Necessary and sufficient conditions for the well r³/(1 + r)¹⁰ to bind

In the continuum in three dimensions, H = −∇² − g v(r) (ħ = 1, mass ½), with v(r) = r³/(1 + r)¹⁰. For angular momenta ℓ = 0, 1, 2, 3, 5, 7 and 15, bound the coupling at which the first bound state appears.

Bounds and their coefficients are rounded outwards (lower bounds down, sufficient couplings up). The table of lower bounds and the errors come from the printed numbers.

With t = ln r and λ = ℓ + ½, a sector binds exactly when some w(t), which stands for √r times the radial function, has ∫(w′² + λ²w²) dt < g∫q w² dt, where q = r²v. Hölder's inequality and the sharp Sobolev inequality on the line then require g^p I(p) ≥ C(2λ)^(2p−1), with I(p) = ∫q^p dt and C = p^p Γ(p)²/((p − 1)^(p−1) Γ(2p)) (Glaser–Martin–Grosse–Thirring). p = 1 is Bargmann's condition. Below, y = 1 + r.

I(1) = ∫₁^∞ [1/y⁶ − 4/y⁷ + 6/y⁸ − 4/y⁹ + 1/y¹⁰] dy = 1/5 − 2/3 + 6/7 − 1/2 + 1/9 = 1/630 ≈ 0.00158730, so g ≥ 1260λ
I(5/4) = ∫ r^(21/4)/(1 + r)^(25/2) dr ≈ 0.000249728, so g ≥ 1965.1λ^(6/5)
I(3/2) = ∫ r^(13/2)/(1 + r)¹⁵ dr = 429π/33554432 ≈ 0.0000401659, so g ≥ 2177.4λ^(4/3)
I(2) = ∫₁^∞ [1/y¹¹ − 9/y¹² + 36/y¹³ − 84/y¹⁴ + 126/y¹⁵ − 126/y¹⁶ + 84/y¹⁷ − 36/y¹⁸ + 9/y¹⁹ − 1/y²⁰] dy = 1/10 − 9/11 + 3 − 84/13 + 9 − 42/5 + 21/4 − 36/17 + 1/2 − 1/19 = 1/923780 ≈ 1.08251×10⁻⁶, so g ≥ 2219.6λ^(3/2)
I(3) = ∫₁^∞ [1/y¹⁶ − 14/y¹⁷ + 91/y¹⁸ − 364/y¹⁹ + 1001/y²⁰ − 2002/y²¹ + 3003/y²² − 3432/y²³ + 3003/y²⁴ − 2002/y²⁵ + 1001/y²⁶ − 364/y²⁷ + 91/y²⁸ − 14/y²⁹ + 1/y³⁰] dy = 1/1163381400 ≈ 8.59563×10⁻¹⁰, so g ≥ 2030.8λ^(5/3)
I(4) = 1/1378465288200 ≈ 7.25444×10⁻¹³, so g ≥ 1859.2λ^(7/4)
I(6) ≈ 5.63708×10⁻¹⁹, so g ≥ 1641.5λ^(11/6)
p → ∞ is Hardy's bound. q peaks at r ≈ 1.00, where dq/dr = −5r⁴(r − 1)/(1 + r)¹¹ vanishes, and q ≤ 0.0009765625 gives g ≥ 1024λ².

The resulting lower bounds on g are:
ℓ | p = 1 | 5/4 | 3/2 | 2 | 3 | 4 | 6 | ∞
0 | 630 | 855 | 864.1 | 784 | 639 | 552 | 460 | 256
1 | 1890 | 3196 | 3738 | 4077 | 3991 | 3779 | 3452 | 2304
2 | 3150 | 5900 | 7387 | 8773 | 9351.9 | 9241 | 8806 | 6400
3 | 4410 | 8836 | 11570 | 14533 | 16385 | 16651 | 16319 | 12544
5 | 6930 | 15199 | 21139 | 28629 | 34802 | 36724 | 37374 | 30976
7 | 9450 | 22052 | 31965 | 45589 | 58358 | 63195 | 65996 | 57600
15 | 19530 | 52696 | 84148 | 135447 | 195683 | 225116 | 249755 | 246016

Martin's s-wave condition is g² ∫v dr ∫r²v dr ≥ 1. Here ∫v dr = 1/6 − 3/7 + 3/8 − 1/9 = 1/504 ≈ 0.00198413 and ∫r²v dr = 1/4 − 1 + 5/3 − 10/7 + 5/8 − 1/9 = 1/504 ≈ 0.00198413, so g ≥ 503.

Any trial w gives a sufficient coupling, the left side's integral over the right's. Calogero's has a kink at r = R, and the Sobolev optimizers are smooth.
ℓ = 0: √min(r/R, R/r) with R = 1 gives 1/0.0010076, or 993. √sech(ln r) gives (3π/8)/0.00134937, or 873.1.
ℓ = 1: min(r/R, R/r)^(3/2) with R = 1 gives 3/0.00054253, or 5530. sech(3 ln(r)/2) gives 4/0.000971890, or 4116.
ℓ = 2: min(r/R, R/r)^(5/2) with R = 1 gives 5/0.00035996, or 13891. sech²(5 ln(r)/4) gives 8/0.000854794, or 9359.0.
ℓ = 3: min(r/R, R/r)^(7/2) with R = 1 gives 7/0.00026662, or 26255. sech³(7 ln(r)/6) gives (64/5)/0.0007685805, or 16654.08.
ℓ = 5: min(r/R, R/r)^(11/2) with R = 1 gives 11/0.000174106, or 63180. sech⁵(11 ln(r)/10) gives (512/21)/0.000652072, or 37390.0.
ℓ = 7: min(r/R, R/r)^(15/2) with R = 1 gives 15/0.00012881, or 116451. sech⁸(15 ln(r)/16) gives (98304/2431)/0.000608608, or 66443.
ℓ = 15: min(r/R, R/r)^(31/2) with R = 1.1 gives 31/0.0000621362, or 498905. sech⁸(31 ln(r)/16) gives (1015808/12155)/0.0003139665, or 266179.

A validated node count gives the true thresholds, and relative errors are measured from the middle of its interval. The table has them for the better upper bound and for the best finite p above. Its last columns share out the latter's loss, unless that is negligible, between the two inequalities, in the true state (uncertified).
ℓ | between | upper bound's error | p | its error | Hölder's share | Sobolev's
0 | 870.29 and 870.30 | 0.32% | 3/2 | 0.71% | 72% | 28%
1 | 4100.0 and 4100.1 | 0.39% | 2 | 0.56% | 58% | 42%
2 | 9356.50 and 9356.51 | 0.027% | 3 | 0.049% | 65% | 35%
3 | 16653.640 and 16653.641 | 0.0026% | 4 | 0.016% | – | –
5 | 37383.82 and 37383.83 | 0.017% | 6 | 0.026% | 60% | 40%
7 | 66301.8 and 66301.9 | 0.21% | 6 | 0.46% | 52% | 48%
15 | 263883.1 and 263883.2 | 0.87% | 6 | 5.4% | 52% | 48%